Glauber dynamics of the Ising ferromagnet in a field on the triangular lattice with a site on every edge

Every site of the triangular lattice with a site on every edge (each corner site has 6 neighbours; each edge site has 2 neighbours) has a spin + or −. A configuration's weight has a factor 5/3 per bond with equal spins and 5 per +. At rate 1 each site is redrawn given the rest. Bound the generator's least nonzero decay rate Δ, for all large periodic systems whose sides are multiples of 6 cells.

All bounds and ranges are rounded outwards (lower limits down, upper ones up). The percentage width comes from the printed bounds.

Dobrushin's bound. A one-site difference between two coupled copies heals at rate 1. It spreads to a neighbour no faster than its influence, the total variation by which it changes that neighbour's law. So Δ ≥ 1 − Σ influence. Throughout, outside neighbours are treated as independent, even if shared or adjacent, which only adds cases. A site's law, as one neighbour (the partner) changes, with one row for each value of its odds:
other neighbours | odds +:− without the partner | P(+) if the partner is +, − | influence (decimals rounded up)
corner site:
+++++ | 15625:243 | 78125/78854, 3125/3206 | 0.0161
++++− | 625:27 | 3125/3206, 125/134 | 0.0419
+++−− | 25:3 | 125/134, 5/6 | 20/201
++−−− | 3:1 | 5/6, 9/14 | 4/21
+−−−− | 27:25 | 9/14, 81/206 | 180/721
−−−−− | 243:625 | 81/206, 729/3854 | 0.2041
edge site:
+ | 25:3 | 125/134, 5/6 | 20/201
− | 3:1 | 5/6, 9/14 | 4/21
Here weighting corner and edge sites 3:2 multiplies each term by the neighbour's weight over the site's, and 1 − max(4·4/21, 3·180/721) gives Δ ≥ 5/21.

Pairs. Minus the generator is a sum H of projectors hₓ = 1 − (conditional average over site x), which commute unless adjacent, so H² ≥ H + Σ{h,h′} over bonds. Also {h,h′} ≥ −c(th + h′/t) for any t > 0, with c the two sites' maximal correlation given the rest. The largest distinct values:
their odds without each other | joint weights | c²
25:3, 3:1 | [[125,25], [9,5]] | 400²/(150·14·134·30) = 80/4221
3:1, 3:1 | [[45,9], [9,5]] | 144²/(54·14·54·14) = 16/441
27:25, 25:3 | [[1125,81], [625,125]] | 90000²/(1206·750·1750·206) = 0.02484
27:25, 3:1 | [[405,81], [225,125]] | 32400²/(486·350·630·206) = 0.04755
243:625, 25:3 | [[10125,729], [15625,3125]] | 0.02030
243:625, 3:1 | [[3645,729], [5625,3125]] | 0.03887
So c ≤ 0.2181. Then weighting corner and edge sites 7:4 multiplies each term by the neighbour's weight over the site's, and 1 − max((24/7)·0.2181, (7/2)·0.2181) gives Δ ≥ 0.236.

The coefficient of h may depend on the other sites, which h leaves alone. An exact check shows {h,h′} + ah + a′h′ ≥ 0 with these a, listed by the site's odds without its partner, for partner +, −:
corner site: 15625:243 → 0.07, −0.08; 625:27 → 0.1, −0.09; 25:3 → 0.15, −0.09; 3:1 → 0.22, −0.07; 27:25 → 0.34, 0; 243:625 → 0.42, 0.07
edge site: 25:3 → 0.2, 0.03; 3:1 → 0.36, 0.2
Over its bonds, a site's a add up, for example, to −0.08 + 5·0.1 = 0.42 amid +++++− (corner); −2·0.09 + 4·0.15 = 0.42 amid ++++−− (corner); −3·0.09 + 3·0.22 = 0.39 amid +++−−− (corner); −4·0.07 + 2·0.34 = 0.4 amid ++−−−− (corner); 2·0.2 = 0.4 amid ++ (edge); 0.03 + 0.36 = 0.39 amid +− (edge); 2·0.2 = 0.4 amid −− (edge). The largest possible sum is 0.42, so Δ ≥ 0.58.

Clusters. A semidefinite program shares the products in H² among the bonds and the connected sets of k sites, so that each set's Σb{h,h′} + Σah is ≥ 0 for every boundary. Then Δ ≥ 1 − Σa, summed over the sets that contain a site.
k | shapes | boundary cases | Δ ≥ (each a constant) | Δ ≥ (each a depends on the neighbours) | unknowns in the latter | seconds
2 | 1 | 12 | 0.244 | 0.619 | 16 | 0.02
3 | 2 | 48 | 0.358 | 0.703 | 54 | 0.07
4 | 2 | 88 | 0.360 | 0.735 | 84 | 0.4
5 | 4 | 259 | 0.403 | 0.765 | 158 | 9
Without the positive products of non-neighbours, k = 5 gives 0.662.

Upper bound. Δ ≤ ⟨H²⟩/⟨H⟩ for any test function. Take Σεₓuₓ, with u = 1, −1 on +, − and ε of one sign, of size 3:1 on corner and edge sites. With dₓ = hₓuₓ, the ratio is 1 + 2Σ_bonds Re(ε*ε′)⟨dd′⟩/Σ_sites |ε|²⟨d²⟩. Each average lies between its extremes over all boundary conditions of a surrounding patch:
patch | ⟨d²⟩ corner | ⟨d²⟩ edge | ⟨dd′⟩ | Δ ≤
8 sites (0.01 s) | 0.069 to 0.144 | 0.259 to 0.459 | −0.0229 to −0.0069 | 0.908
10 sites (0.01 s) | 0.069 to 0.132 | 0.26 to 0.347 | −0.0174 to −0.007 | 0.887
14 sites (0.02 s) | 0.069 to 0.11 | 0.261 to 0.272 | −0.0128 to −0.007 | 0.861
20 sites (0.4 s) | 0.0701 to 0.083 | 0.261 to 0.268 | −0.00933 to −0.0071 | 0.836
Per cell, the last is 1 + (−36·0.0071)/(9·0.083 + 3·0.268). So 0.765 ≤ Δ ≤ 0.836, a width of 8.5% of the upper bound.